The valence s population of N in CaN from energy bounds alone

CaN has a bond of 2.09 Å, with z pointing from Ca to N. Ĥ is the Coulomb Hamiltonian of 7 electrons (20 more are frozen) in 8 orbitals: 7σ² 3π³ 8σ² of Hartree–Fock (ROHF) in cc-pVTZ, and the 4 virtual combinations closest to the ANO-RCC-MB space. Its rounded integrals define a finite-basis problem, not the continuum one. Energies are in mEh, with totals counted from E(ROHF) = −731.062 Eh. The spin-averaged Fock levels are 7σ −796 (88% on N), 3π −242/−45, 8σ −226 (78% on N), 9σ 11 (81% on Ca), 4π 92/102 and 10σ 200 (88% on Ca). Percentages are uncertified weights of orbitals on atoms and, below, of vectors in excitations i → a of the ROHF determinant (only the largest are listed).

ψ is the lowest of 588 ²B₂ states (in C₂v), and A is the valence s population of N, the number of electrons in that atomic orbital. Operators are projected on these states. Atomic orbitals are the valence ANO-RCC-MB functions, projected on the active orbitals and Löwdin-orthogonalized. Enclose ⟨A⟩ in ψ from the concavity of the lowest energy of Ĥ + λA, using a sharp floor under the second level and these trial states, found anew at each λ in fixed orbitals: configuration interaction truncated by excitation rank. Bounds are rounded outwards. Widths are taken from the printed bounds; other table entries, intermediate steps and diagnostics use unrounded values.

As exceptions, the worked example's bounds on ⟨A⟩, its δ, each λ* and ratios quoted in the text come from the printed numbers. The Ritz bound U is rounded up, and Temple's L down.

Shell by shell, ROHF gives 2×0.8944 (7σ) + 2×0.0103 (8σ) ≈ 1.809. A's spectrum lies between A₋ = 0 and A₊ = 2. With ψ as a trial state, the lowest ²B₂ level of Ĥ + λ(A − 1.81) obeys E₀(λ) ≤ E₀(0) + λ(⟨A⟩ − 1.81). So ⟨A⟩ is enclosed by a Ritz bound U ≥ E₀(0) and Temple's L = E − σ²/(β − E) ≤ E₀(±λ), where E and σ are a trial state's mean energy and spread. β is the second level (at λ = 0, 67% 8σ → 9σ) rounded down, and is proved by an untimed Cholesky factorization after lifting the lowest state. λ is in mEh.

CISDTQ5 (566 functions) has U = −69.994. At λ = 50, L = −69.9494 − 3.7494²/(−10 + 69.9494) ≈ −70.184, so ⟨A⟩ ≥ 1.81 + (−70.184 + 69.994)/50 ≈ 1.806. At λ = −50, L = −71.1127 − 3.7822²/(−10 + 71.1127) ≈ −71.347, so ⟨A⟩ ≤ 1.81 + (−69.994 + 71.347)/50 ≈ 1.838.
λ | E | σ | β | L | ⟨A⟩
−200 | −79.415 | 3.88 | −18 | −79.660 | ≤ 1.859
−100 | −73.140 | 3.81 | −12 | −73.378 | ≤ 1.844
−50 | −71.113 | 3.78 | −10 | −71.347 | ≤ 1.838
−20 | −70.323 | 3.77 | −10 | −70.559 | ≤ 1.839
−10 | −70.138 | 3.77 | −10 | −70.375 | ≤ 1.849
0 | −69.995 | 3.76 | −10 | −70.231 | –
10 | −69.894 | 3.76 | −10 | −70.131 | ≥ 1.796
20 | −69.838 | 3.76 | −10 | −70.074 | ≥ 1.806
50 | −69.949 | 3.75 | −10 | −70.184 | ≥ 1.806
100 | −71.175 | 3.75 | −12 | −71.413 | ≥ 1.795
200 | −78.478 | 3.82 | −21 | −78.733 | ≥ 1.766

Summed over excited states, the uncertified curvature −E₀″(0) is χ = 2×0.221²/673 (54% 7σ → 10σ) + 2×0.133²/696 (47% 7σ 3π → 9σ 4π) + 2×0.184²/759 (62% 7σ 8σ → 9σ 10σ) + 2×0.0738²/860 (29% 7σ → 10σ) + … ≈ 0.000428. If the uncertainty δ = U − L(0) = 0.237 and χ stayed constant, ±λ would give a width of 2δ/λ + χλ, which is least, 0.028, at λ* = √(0.474/0.000428) ≈ 33. Of the actual 0.032, rounding aside, about 70% comes from curvature, 30% from the errors of L and the rest from the error of U.

For each trial space, trying round λ in a range set by λ*, the excitation gap and A's spread, and with the width in units of 0.0128, the distance from ROHF's 1.8094 to the uncertified true 1.8222:
trial | dimension | ms each | δ | λ* | best λ tried | lower | upper | width
ROHF | 1 | <0.1 | no bound, as E > β | – | – | – | – | –
CIS | 12 | 0.5 | 110000 | 23000 | ±50 | A₋ | A₊ | 160
CISD | 78 | 0.8 | 140 | 810 | ±200 | 0.9 | A₊ | 86
CISDT | 248 | 5 | 10 | 220 | 100, −200 | 1.63 | 1.90 | 21
CISDTQ | 460 | 19 | 4.0 | 140 | 100, −200 | 1.74 | 1.88 | 11
CISDTQ5 | 566 | 30 | 0.24 | 33 | ±50 | 1.806 | 1.838 | 2.5
CISDTQ56 | 587 | 40 | 0.00071 | 1.8 | ±2 | 1.8214 | 1.8231 | 0.13

From CISDTQ5 to CISDTQ56, δ shrinks 340-fold and the width 19-fold. The ROHF value, 1.80941, is first excluded by CISDTQ56, and that proves that correlation in this space raises ⟨A⟩ by 0.0119 to 0.0137. Of the uncertified shift, 0.0128, changes of occupation (chiefly 3π −0.047, 8σ −0.445, 9σ +0.437, 4π +0.046 and 10σ +0.014) supply −0.0082. The other 0.0210 is off-diagonal, A_pq times the density matrix, with its largest term from 7σ–10σ (2×0.292×0.0407 ≈ 0.024).

Varying Ca–N, with new orbitals but λ kept near its best value above, CISDTQ56 gives:
Ca–N | ROHF value | β − U | δ | λ | lower | upper
1.80 Å | 1.791 | 49 | 0.00068 | ±2 | 1.8057 | 1.8075
2.09 Å | 1.809 | 60 | 0.00071 | ±2 | 1.8214 | 1.8231
2.40 Å | 1.868 | 72 | 0.00078 | ±2 | 1.8297 | 1.8315
2.80 Å | 1.923 | 56 | 0.00055 | ±2 | 1.8884 | 1.8898
3.30 Å | 1.963 | 43 | 2.9×10⁻⁵ | ±1 | 1.95046 | 1.95069

So ⟨A⟩ rises at each step from 1.80 Å to 3.30 Å.